Delsarte–Yudin bounds for 69 particles on the sphere S² with the softened repulsion 1/(r² + 0.2)^(3/2)

N = 69 classical particles lie on the unit sphere in ℝ³, and r is the chord between two. The energy E sums 1/(r² + 0.2)^(3/2) over all 2346 pairs, and E₀ is its minimum.

Bounds are rounded outwards (lower ones down, upper ones up). Gaps come from the printed bounds, and shares of the gap are rounded so that they add up.

With t = x·y = 1 − r²/2, a pair has f(t) = 1/(2.2 − 2t)^(3/2). The zonal polynomials of S² are P₁ = t, P₂ = (3t² − 1)/2, P₃ = (5t³ − 3t)/2, P₄ = (35t⁴ − 30t² + 3)/8, P₅ = (63t⁵ − 70t³ + 15t)/8, P₆ = (231t⁶ − 315t⁴ + 105t² − 5)/16, … By the addition theorem, each structure factor S_k = 1 + (2/69) Σ_pairs P_k(t) is a sum of squares. For h = Σ c_k P_k,
E = 2380.5 c₀ − 34.5 h(1) + Σ_pairs (f − h) + 34.5 Σ_(k≥1) c_k S_k,
so E₀ ≥ 2380.5 c₀ − 34.5 h(1) if h ≤ f and c₁, c₂, … ≥ 0.

Where should h touch f? The uniform moments are ⟨t^j⟩ = 0, 1/3, 0, 1/5, 0, 1/7, 0, 1/9, 0, … If S₁ to S_m vanished, a particle's 68 partners would have Σ t^j = 69⟨t^j⟩ − 1 = −1, 22, −1, 64/5, −1, 62/7, −1, 20/3, −1, … up to j = m. Rule m, the Gauss or Radau quadrature for these sums, puts w partners at each root t of a polynomial. As f's derivatives are nonnegative, its Hermite interpolant there is an h ≤ f. Each has c_k ≥ 0, and proves E₀ ≥ 34.5 Σ w f. The last column is the rule's own 1 + Σ w P_(m+1)(t), which no real configuration can make negative. The table skips some m, and its entries are calculated from the unrounded t and w.
m | polynomial | t (w) | f(t) | lower bound | S_(m+1)
1 | 68t + 1 | −0.015 (68) | 0.3004 | 704 | −33
2 | (t + 1)(67t − 21) | −1 (16.99), 0.313 (51.01) | 0.1162, 0.5068 | 960 | −36
3 | 65t² + 2t − 21 | −0.584 (33.96), 0.553 (34.04) | 0.1618, 0.8745 | 1216 | −25
4 | (t + 1)(105t² − 38t − 21) | −1 (7.54), −0.301 (34.79), 0.663 (25.67) | 0.1162, 0.2131, 1.225 | 1371 | −26
5 | 100t³ + 5t² − 58t − 1 | −0.779 (18.83), −0.017 (30.15), 0.746 (19.02) | 0.1373, 0.2994, 1.677 | 1500 | −20
7 | 1855t⁴ + 140t³ − 1530t² − 60t + 147 | −0.864 (11.76), −0.353 (22.05), 0.314 (22.09), 0.828 (12.1) | 0.1285, 0.2018, 0.5069, 2.494 | 1633.3 | −17
10 | (t + 1)(3003t⁵ − 945t⁴ − 2730t³ + 630t² + 455t − 45) | −1 (1.86), −0.809 (10.71), −0.409 (16.27), 0.092 (17.49), 0.561 (14.14), 0.879 (7.54) | 0.1162, 0.1341, 0.1908, 0.3493, 0.8926, 3.413 | 1697.8 | −13
13 | degree 7 | −0.953 (4.14), −0.760 (8.96), −0.448 (12.31), −0.066 (13.65), 0.323 (12.83), 0.659 (10.1), 0.895 (6.01) | 0.1202, 0.1393, 0.1836, 0.2808, 0.5160, 1.208, 3.808 | 1708.71 | −3.9
14 | degree 8 | −1 (0.9), −0.906 (5.4), …, 0.342 (12.2), 0.665 (9.78), 0.896 (5.94) | 0.1162, 0.1245, …, 0.5361, 1.232, 3.825 | 1708.96 | 3.7
At m = 15, the rule has a root outside (−1, 1). Rule 14 has S₁₆ = 16, S₁₇ = −4.3, S₁₈ = −3.9, S₁₉ = 0.87, S₂₀ = −0.23.

For an explicit h of degree 5, round the nodes to −0.8, −0.8, 0, 0, 0.7, 0.7 (doubled where h is tangent). Calculated unrounded and shown to 4 decimals, f's divided differences are
order 0: 0.135, 0.135, 0.3065, 0.3065, 1.3975, 1.3975
order 1: 0.1066, 0.2143, 0.4179, 1.5587, 5.2408
order 2: 0.1347, 0.2545, 1.6297, 5.2601
order 3: 0.1497, 0.9168, 5.1863
order 4: 0.5114, 2.8463
order 5: 1.5566
h = 0.135 + 0.1066(t + 0.8) + 0.1347(t + 0.8)² + 0.1497(t + 0.8)²t + 0.5114(t + 0.8)²t² + 1.5566(t + 0.8)²t²(t − 0.7)
= 0.3065 + 0.4179t + 0.0042t² + 0.2208t³ + 1.9123t⁴ + 1.5566t⁵
= 0.6903 + 1.2175 P₁ + 1.0956 P₂ + 0.7801 P₃ + 0.4371 P₄ + 0.1977 P₅.
Here f − h = (t + 0.8)²t²(t − 0.7)² f⁽⁶⁾(ξ)/720 ≥ 0, h(1) = 4.4183 and E₀ ≥ 1490.

Rule 14 violates S₁₇ ≥ 0. Linear programs go further, with h ≤ f proved in interval arithmetic.
degree | k > 14 held at S_k ≈ 0 | nearest shells t (w) with w ≥ 0.01, uncertified | lower bound | next S_k ≤ −0.002 (k ≤ 38) | seconds
17 | 17 | 0.344 (12.13), 0.665 (9.76), 0.896 (5.94) | 1708.98 | S₁₈ = −8.2 | 0.1
18 | 17, 18 | 0.35 (11.81), 0.666 (9.68), 0.896 (5.92) | 1709.01 | S₁₉ = −7.9 | 0.1
19 | 17, 18, 19 | 0.364 (10.92), 0.668 (9.54), 0.896 (5.91) | 1709.05 | S₂₀ = −8.2 | 0.1
20 | 17, 18, 19, 20 | 0.397 (8.25), 0.671 (9.29), 0.896 (5.89) | 1709.104 | S₂₁ = −7.8 | 0.1
38 | 17, 18, 19, 20, 21, 22, 23, 24, 25, 29, 33, 34, 35, 36, 37, 38 | 0.612 (5.47), 0.704 (5.05), 0.897 (5.78) | 1709.261 | – | 0.2

The best of 1000 numerical descents has, numerically, the point group D3, 12 kinds of site and the Delaunay coordinations 5 (×12), 6 (×57), with t from −0.989 to 0.913. Its verified energy gives 1709.261 ≤ E₀ ≤ 1710.091. Random positions average 2050.5, so the correlation energy (the amount that the upper bound saves) is 340.4. Relative to the correlation energy, the gap is 296% at degree 1, 220% at 2, 145% at 3, 100% at 4, 62% at 5, 23% at 7, 3.6% at 10, 0.41% at 13, 0.33% at 14, 0.33% at 17, 0.32% at 18, 0.31% at 19, 0.29% at 20 and 0.24% at 38.

Of the remaining gap of 0.830, Σ (f − h) supplies 33.1% (all shares are uncertified, and from unrounded values). Here the trial's pairs are assigned to the relaxed optimum's nearest shell in t, for the first 7 of 16:
r | partners, relaxed | partners, trial | share of gap
0.454 | 5.78 | 5.83 | 30.3%
0.769 | 5.05 | 4.96 | 2.3%
0.880 | 5.47 | 5.83 | 0.3%
1.130 | 7.65 | 5.83 | 0.1%
1.210 | 2.96 | 4.61 | under 0.1%
1.279 | 2.94 | 3.57 | under 0.1%
1.434 | 7.02 | 5.22 | under 0.1%
The S_k supply 66.9%, with 27.7% from those that the next table leaves out. Forbidding P_k at degree 38 adds the last column to the relative gap. A 0 means zero within the solvers' tolerance.
k | c_k | relaxed S_k | trial S_k | share of gap | loss
1 | 1.64 | 0 | 0 | 0% | 393%
2 | 1.73 | 0 | 3.9×10⁻⁶ | under 0.1% | 269%
11 | 0.0606 | 0 | 0.033 | 8.4% | 2.7%
12 | 0.0289 | 0 | 0.050 | 6.0% | 1.2%
13 | 0.0113 | 0 | 0.012 | 0.5% | 0.39%
14 | 0.00279 | 0 | 1.8 | 20.5% | 0.0090%
15 | 0 | 8.9 | 7.3 | 0% | 0
16 | 0 | 4.2 | 2.2 | 0% | 0
17 | 0.00114 | 0 | 0.81 | 3.8% | 0.040%

No slack term can exceed the gap, so a ground state has every r ≥ 0.15 (by interval bounds on the last f − h; the trial's least is 0.418) and S₁ ≤ 0.830/(34.5c₁) ≤ 0.015, or |Σx| ≤ 1.1.